Two-photon Rabi model: bounds on ⟨σz⟩

A doublet (σz = ±1, σ₊ = σ₋† = |↑⟩⟨↓|) couples to an untruncated oscillator a. In units of a's quantum,
H = a†a + 0.25σz + 0.25(a² + a†²)(σ₊ + σ₋).
Enclose ⟨σz⟩ in the lowest of the states that H connects to |0,↓⟩ (no quanta).

Bounds are rounded outwards (lower ones down, upper ones up), and pivots are rounded down. Widths come from the printed numbers.

a²σ₊ annihilates |0,↓⟩, and a†²σ₊ and a†²σ₋ alternately generate |0,↓⟩, |2,↑⟩, |4,↓⟩, |6,↑⟩, |8,↓⟩, …. In this chain d(n) = ⟨n|H|n⟩ and β(n) = ⟨n−1|H|n⟩², counting sites from 0.
|4j,↓⟩: d(2j) = 4j − 0.25, β(2j) = 0.0625(4j)(4j−1).
|4j+2,↑⟩: d(2j+1) = (4j+2) + 0.25 = 4j + 2.25, β(2j+1) = 0.0625(4j+2)(4j+1).
Thus d = −0.25, 2.25, 3.75, 6.25, 7.75, 10.25, 11.75, 14.25, … and β = 0, 0.125, 0.75, 1.875, 3.5, 5.625, 8.25, 11.375, ….

The lowest state is a trial state for H + εσz, whose lowest level therefore obeys E(ε) ≤ E(0) + ε⟨σz⟩. So E(0) is needed from above, and E(±ε) from below. The state ψ = (200, −30, 7, −1) has Σψ² = 40950 and Σdψ² = −10000 + 2025 + 183.75 + 6.25 = −7785, and the links subtract 2(6000√0.125 + 210√0.75 + 7√1.875) ≥ 4625.5, so ⟨H⟩ ≤ (−7785 − 4625.5)/40950 ≤ −0.303. Its own value of σz, (−40000 + 900 − 49 + 1)/40950 ≈ −0.956, is no bound.

For ε = 0.05, d(2j) = 4j − 0.3 and d(2j+1) = 4j + 2.3. For any weight q > 0, a link can lower the energy by at most qψ(n)² + (β/q)ψ(n−1)², by a completed square. So H ≥ diag R, with R(n) = d(n) − q(n) − β(n+1)/q(n+1) and q(0) = 0. The weights q(2j) = 0.625(4j) and q(2j+1) = 0.625(4j+2) give
R(2j) = 4j − 0.3 − 0.625(4j) − 0.1(4j+1) = 1.1j − 0.4,
R(2j+1) = 4j + 2.3 − 0.625(4j+2) − 0.1(4j+3) = 1.1j + 0.75.
Beyond site 3, R(n) ≥ R(4) = 1.8 ≥ x = −0.3512, so there the pivots of H − x, eliminated inwards by p(n) = d(n) − x − β(n+1)/p(n+1), are at least q(n). From q(4) = 5, rounding down:
p(3): 6.6512 − 3.5/5 → 5.9512
p(2): 4.0512 − 1.875/5.9512 → 3.7361
p(1): 2.6512 − 0.75/3.7361 → 2.4504
p(0): 0.0512 − 0.125/2.4504 → 0.0001
All are positive, so E(0.05) ≥ −0.3512.

For ε = −0.05, d(2j) = 4j − 0.2 and d(2j+1) = 4j + 2.2. The same q gives R(2j) = 1.1j − 0.3 and R(2j+1) = 1.1j + 0.65. Beyond site 3, R(n) ≥ R(4) = 1.9 ≥ x = −0.2556, and from q(4) = 5:
p(3): 6.4556 − 3.5/5 → 5.7556
p(2): 4.0556 − 1.875/5.7556 → 3.7298
p(1): 2.4556 − 0.75/3.7298 → 2.2545
p(0): 0.0556 − 0.125/2.2545 → 0.0001
So E(−0.05) ≥ −0.2556.

Hence ⟨σz⟩ ≥ (−0.3512 + 0.303)/0.05 = −0.964 and ⟨σz⟩ ≤ (−0.303 + 0.2556)/0.05 = −0.948. With more digits in the energies:
last site kept | ε | lower | upper | width/range of σz
1 | ±0.1 | −1.02 | −0.88 | 0.070
1 | ±0.01 | −1.60 | −0.31 | 0.65
1 | ±0.001 | −7.4 | 5.5 | 6.5
3 | ±0.1 | −0.9595 | −0.9514 | 0.0041
3 | ±0.01 | −0.9602 | −0.9513 | 0.0045
3 | ±0.001 | −0.997 | −0.915 | 0.041
8 | ±0.1 | −0.9592 | −0.9518 | 0.0037
8 | ±0.01 | −0.95613 | −0.95540 | 3.7e-4
8 | ±0.001 | −0.955809 | −0.955736 | 3.7e-5

The curvature −E″(0) ≈ 0.072 adds about 0.072|ε| to the width at small ε, while errors in the energies are divided by |ε|. From the row with last site 8 and ε = ±0.001, −0.955809 ≤ ⟨σz⟩ ≤ −0.955736.